Certifying the spin gap of octalene in the Hubbard model

The molecule is C₁₄H₁₂, with the SMILES C1=CC=CC2=C(C=C1)C=CC=CC=C2. Its 14 carbons, numbered in that order, have one π orbital each, and the 15 bonds are 1–2–…–8, 9–10–11–12–13–14, 1–8, 5–14 and 6–9. The Hamiltonian is H = −t Σ hᵢⱼ + U Σ nᵢ↑nᵢ↓, where hᵢⱼ = Σσ (c†ᵢσ cⱼσ + h.c.) hops along a bond. Here t = 1 and U = 2, so energies are in units of t.

For 14 π electrons in this finite lattice model, E(M) is the lowest energy with Sᶻ = M, that is, with total spin at least M. Is the ground state a singlet, and by what margin?

Bounds are rounded outwards (lower ones down, upper ones up). Gaps and ratios come from the rounded numbers.

The Hückel levels are ±2.263, ±1.802, ±1.596, ±1.516, ±1.247, ±0.445 and ±0.183, so 14 free electrons close a shell below a gap of 0.366. Atom by atom, the frontier orbitals are (0.25, −0.25, −0.30, 0.20, 0.34, −0.34, −0.20, 0.30, −0.20, 0.30, 0.25, −0.25, −0.30, 0.20) at −0.183 and (0.25, 0.25, −0.30, −0.20, 0.34, 0.34, −0.20, −0.30, −0.20, −0.30, 0.25, 0.25, −0.30, −0.20) at 0.183. Atoms 1, 3, 5, 7, 9, 11 and 13 form one sublattice, against seven in the other, so Lieb's theorem gives S = 0, but not the size of the gap.

Free electrons have −18.10 at M = 0 and −17.74 at M = 1. With the interaction, matrix-product states of bond dimension 200 give E(0) ≤ −12.132 and E(1) ≤ −11.895.

The trial states suggest Δ = E(1) − E(0) ≈ 0.237, but a positive lower bound on Δ needs a lower bound on E(1) above −12.132. We minimize ⟨H⟩ over moments for which ⟨A†B⟩ is a positive semidefinite matrix, and verify the dual solution in interval arithmetic. The sector enters as ⟨A†Z⟩ = 0 for Z = Σnᵢ − 14 and, for M = 1, the total Sᶻ − 1. Moments are averaged over particle–hole conjugation and the four permutations of the atoms that preserve H. Rung 0 draws A and B from 1, cᵢσ, nᵢ, nᵢ↑nᵢ↓, cᵢ↑cᵢ↓ and the spins Sᵢ, and each later rung adds a family, all together with adjoints, spin-rotated images and i ↔ j.

rung | added | moments | seconds | E(0) ≥ | E(1) ≥ | Δ ≥ | Δ ≤
0 | – | 132 and 222 | 0.2 | −18.104 | −17.738 | −5.606 | 6.209
1 | nᵢ↓cᵢ↑ on the 14 atoms | 169 and 296 | 0.2 | −13.004 | −12.696 | −0.564 | 1.109
2 | Sᶻᵢcⱼ↑ + S⁻ᵢcⱼ↓ on the 15 bonds | 314 and 596 | 0.7 | −12.565 | −12.306 | −0.174 | 0.670
3 | Sᶻᵢcₖ↑ + S⁻ᵢcₖ↓ on the 18 pairs i, k two bonds apart | 622 and 1225 | 3.9 | −12.461 | −12.231 | −0.099 | 0.566
4 | c†ᵢσ cⱼσ′ and cᵢσ cⱼσ′ on the 15 bonds | 830 and 1659 | 8.0 | −12.444 | −12.216 | −0.084 | 0.549
5 | c†ⱼ↓cᵢ↑cᵢ↓ on the 15 bonds | 1152 and 2326 | 15 | −12.426 | −12.188 | −0.056 | 0.531
6 | nᵢcⱼ↑ on the 15 bonds | 1561 and 3167 | 36 | −12.388 | −12.149 | −0.017 | 0.493

No rung proves Δ > 0: the last leaves 0.254 between the bounds on E(1), which is 1.1 times the expected gap. The differences of each rung's two lower bounds, 0.308, 0.259, 0.230, 0.228, 0.238 and 0.239 from rung 1 on, are only estimates. At rung 4, a rotation-invariant mixture with only ⟨S²⟩ ≥ 2 has 830 moments and gives E(1) ≥ −12.437, a loss of 0.221.

Some uncertified moments at rung 6, beside the symmetry-averaged trial states', are:

moment | M = 0, optimum | M = 0, trial | M = 1, optimum | M = 1, trial
⟨Sᶻ₁⟩ | 0.000 | 0.000 | 0.070 | 0.063
⟨Sᶻ₃⟩ | 0.000 | 0.000 | 0.076 | 0.098
⟨Sᶻ₄⟩ | 0.000 | 0.000 | 0.064 | 0.031
⟨Sᶻ₅⟩ | 0.000 | 0.000 | 0.082 | 0.118
⟨h₁₂⟩ | 1.172 | 1.133 | 1.204 | 1.309
⟨h₁₈⟩ | 1.167 | 1.225 | 1.095 | 1.007
⟨h₃₄⟩ | 1.187 | 1.148 | 1.220 | 1.301
⟨h₄₅⟩ | 1.104 | 1.154 | 1.024 | 0.987
⟨h₅₆⟩ | 0.725 | 0.610 | 0.850 | 0.877

For other values of U the first rungs give these lower bounds on Δ.

U | E(0) ≤ | E(1) ≤ | difference | rung 1 | rung 2 | rung 3 | rung 4 | rung 5
1 | −14.832 | −14.553 | 0.279 | −0.050 | 0.102 | 0.140 | 0.149 | 0.164
4 | −8.375 | −8.149 | 0.226 | −1.161 | −0.515 | −0.319 | −0.309 | −0.276
8 | −4.832 | −4.664 | 0.168 | −1.185 | −0.568 | −0.275 | −0.273 | −0.251
16 | −2.521 | −2.431 | 0.090 | −0.740 | −0.373 | −0.136 | −0.136 | −0.127